Relaxation rate of the East model with a softened constraint

In equilibrium the sites of an infinite chain independently hold 0 or 1, with probabilities 1/4 and 3/4. Site i is redrawn at rate 1 if site i + 1 is 1, and at rate 1/4 otherwise. Bound the generator's gap Δ.

All bounds are rounded outwards (lower ones down, upper ones up). The percentage width comes from the printed bounds, as does the percentage after “at least”, which is rounded down.

Minus the generator is H = Σhᵢ, where hᵢ = g(1 − average over site i), and the rate g depends on the context, which is written with a dot for that site. Comparison with independent sites gives Δ ≥ 1/4.

On 2 free sites (in parentheses) between fixed ones, the nonzero blocks of H are
(00,01,10,11)0: [[6,−3,−3,0], [−1,13,0,−12], [−1,0,4,−3], [0,−4,−1,5]]/16, characteristic polynomial x(4x − 1)(64x² − 96x + 29), eigenvalues 0, 1/4, (6 − √7)/8, (6 + √7)/8
(00,01,10,11)1: [[15,−12,−3,0], [−4,16,0,−12], [−1,0,13,−12], [0,−4,−4,8]]/16, characteristic polynomial x(x − 1)(16x² − 36x + 17), eigenvalues 0, (9 − √13)/8, 1, (9 + √13)/8

On 3 free sites, the nonzero blocks of H are
(000,001,010,011,100,101,110,111)0: [[9,−3,−3,0,−3,0,0,0], [−1,16,0,−12,0,−3,0,0], [−1,0,16,−3,0,0,−12,0], [0,−4,−1,17,0,0,0,−12], [−1,0,0,0,7,−3,−3,0], [0,−1,0,0,−1,14,0,−12], [0,0,−4,0,−1,0,8,−3], [0,0,0,−4,0,−4,−1,9]]/16, characteristic polynomial x(4x − 1)(4x − 5)(64x² − 96x + 29)(512x³ − 1536x² + 1360x − 369), eigenvalues 0, 1/4, (6 − √7)/8, 0.553, 0.783, …
(000,001,010,011,100,101,110,111)1: [[18,−12,−3,0,−3,0,0,0], [−4,19,0,−12,0,−3,0,0], [−1,0,25,−12,0,0,−12,0], [0,−4,−4,20,0,0,0,−12], [−1,0,0,0,16,−12,−3,0], [0,−1,0,0,−4,17,0,−12], [0,0,−4,0,−1,0,17,−12], [0,0,0,−4,0,−4,−4,12]]/16, characteristic polynomial x(x − 1)(4x − 5)(16x² − 36x + 17)(128x³ − 576x² + 778x − 291), eigenvalues 0, 0.618, (9 − √13)/8, 1, 5/4, …

A short certificate, checked exactly, is M = {h₁,h₂} + ΣᵢΣ_P aᵢ(P) g(P) Pᵢ ≥ 0, where h = Σg(P) P, with one projector P for each context:
context | g | a₁, a₂ | g − Σa
·0 | 1/4 | −0.25, 0.01 | 0.49
·1 | 1 | 0.5, 0.01 | 0.49
The anticommutators have total weight 1 at distance 1, as in H², and farther terms commute and have products ≥ 0. So the translates of M add up to at most H² − 0.49H, and Δ ≥ 0.49.

Upper bounds. A test function Σₓe^(ikx)uₓ gives Δ ≤ f/S, its Dirichlet form over its variance, per site. Below, [w] is 1 where the string w occurs and 0 elsewhere. For u = [10] at k = π, f sums probability × rate × |change|² over one direction of each move that contributes: 0(1→0)0 3/64 × 1/16 × 1; 1(1→0)0 9/64 × 1/16 × 4; 1(1→0)1 27/64 × 1/4 × 1. S is the Fourier sum of the covariances at all distances, and both come from unrounded values. The best few distinct bounds from each length of string, with k the best multiple of π/2 or π/3 for each u:
u | mean | covariance at distance 0, 1, … | k | S | f | Δ ≤
[0] | 1/4 | 3/16 | 0 | 3/16 | 39/256 | 13/16
[00] | 1/16 | 15/256, 3/256 | 0 | 21/256 | 57/1024 | 19/28
[10] | 3/16 | 39/256, −9/256 | π | 57/256 | 147/1024 | 49/76
[000] | 1/64 | 63/4096, 15/4096, 3/4096 | 0 | 99/4096 | 153/8192 | 17/22
[101] | 9/64 | 495/4096, −81/4096, 27/4096 | π | 711/4096 | 1197/8192 | 133/158
[0000] | 1/256 | 255/65536, 63/65536, 15/65536, 3/65536 | 0 | 417/65536 | 771/131072 | 257/278
[00000] | 1/1024 | 0.000976, 0.000243, 0.0000601, 0.0000143, … | 0 | 0.00162 | 0.00178 | 1.10
[000000] | 1/4096 | 0.000244, 0.0000610, 0.0000152, 3.76×10⁻⁶, … | 0 | 0.000406 | 0.000520 | 1.29
Optimizing u on 2, 3, 7, 9 sites (2, 4, 64, 256 parameters, 0.3 s) gives Δ ≤ 0.640, 0.6130, 0.609374, 0.609374.

Lower bounds. Let εₘ be the least nonzero level of m consecutive terms with the worst fixed boundary. Terms more than 1 apart commute, so their products are ≥ 0, and ‖h‖ ≤ 1. Squaring the block and adding its translates, as Knabe did, then gives Δ ≥ (mεₘ − 1)/(m − 1). Gosset and Mozgunov's weights j(m + 1 − j) on the terms give (275/288)(ε₉ − 3/55) at m = 9. More flexibly, a semidefinite program makes Σᵢⱼhᵢhⱼ/(m − |i − j|) − γΣhᵢ/m + Y⊗1 − 1⊗Y ≥ 0 on the block, where Y acts on the excited states of m − 1 terms, within each class of strings that they connect. Over all translates Y cancels and only distant products are missing, so H² ≥ γH and Δ ≥ γ.
m | largest matrix | εₘ ≥ | that boundary | Knabe | Gosset–Mozgunov | unknowns in Y | γ | seconds
2 | 4 | 1/4 | …0 | none | none | 2 | 0.506 | <0.01
3 | 8 | 1/4 | …0 | none | none | 12 | 0.6025 | <0.01
4 | 16 | 1/4 | …0 | none | 5/84 | 56 | 0.60888 | 0.01
5 | 32 | 1/4 | …0 | 1/16 | 0.117 | 240 | 0.609344 | 0.03
6 | 64 | 1/4 | …0 | 1/10 | 4/27 | – | not run | <0.01
7 | 128 | 0.249999 | …0 | 0.124 | 0.166 | – | not run | 0.01
8 | 256 | 0.249999 | …0 | 0.142 | 0.178 | – | not run | 0.05
9 | 512 | 0.249999 | …0 | 0.156 | 0.186 | – | not run | 0.4

What mattered at m = 5. Each version of that inequality is limited by a worst block state (uncertified), whose products at distance 0, 1, … add up to about the best γ, in units of its energy. With Y = 0 it has ≈0, ≈0, ≈0, ≈0, 100% of its energy on successive terms, whereas Y forces equal shares.
version | % of its energy in the leading contexts | products by distance | γ
Y = 0 | ·0: 100 | 0.250, ≈0, ≈0, ≈0, ≈0 | 0.249
no products beyond distance 1 | ·0: 80, ·1: 20 | 0.403, 0.109 | 0.511
full | ·1: 59, ·0: 41 | 0.692, −0.113, 0.028, 0.002, 0.0001 | 0.609344

So 0.609344 ≤ Δ ≤ 0.609374, a width of 0.0049% of the upper bound. The level ε₉ ≤ 0.250001, with ≈0, ≈0, ≈0, ≈0, ≈0, ≈0, ≈0, ≈0, 100% of its energy on successive terms, lies at least 58% below Δ: the ends put it inside the bulk gap.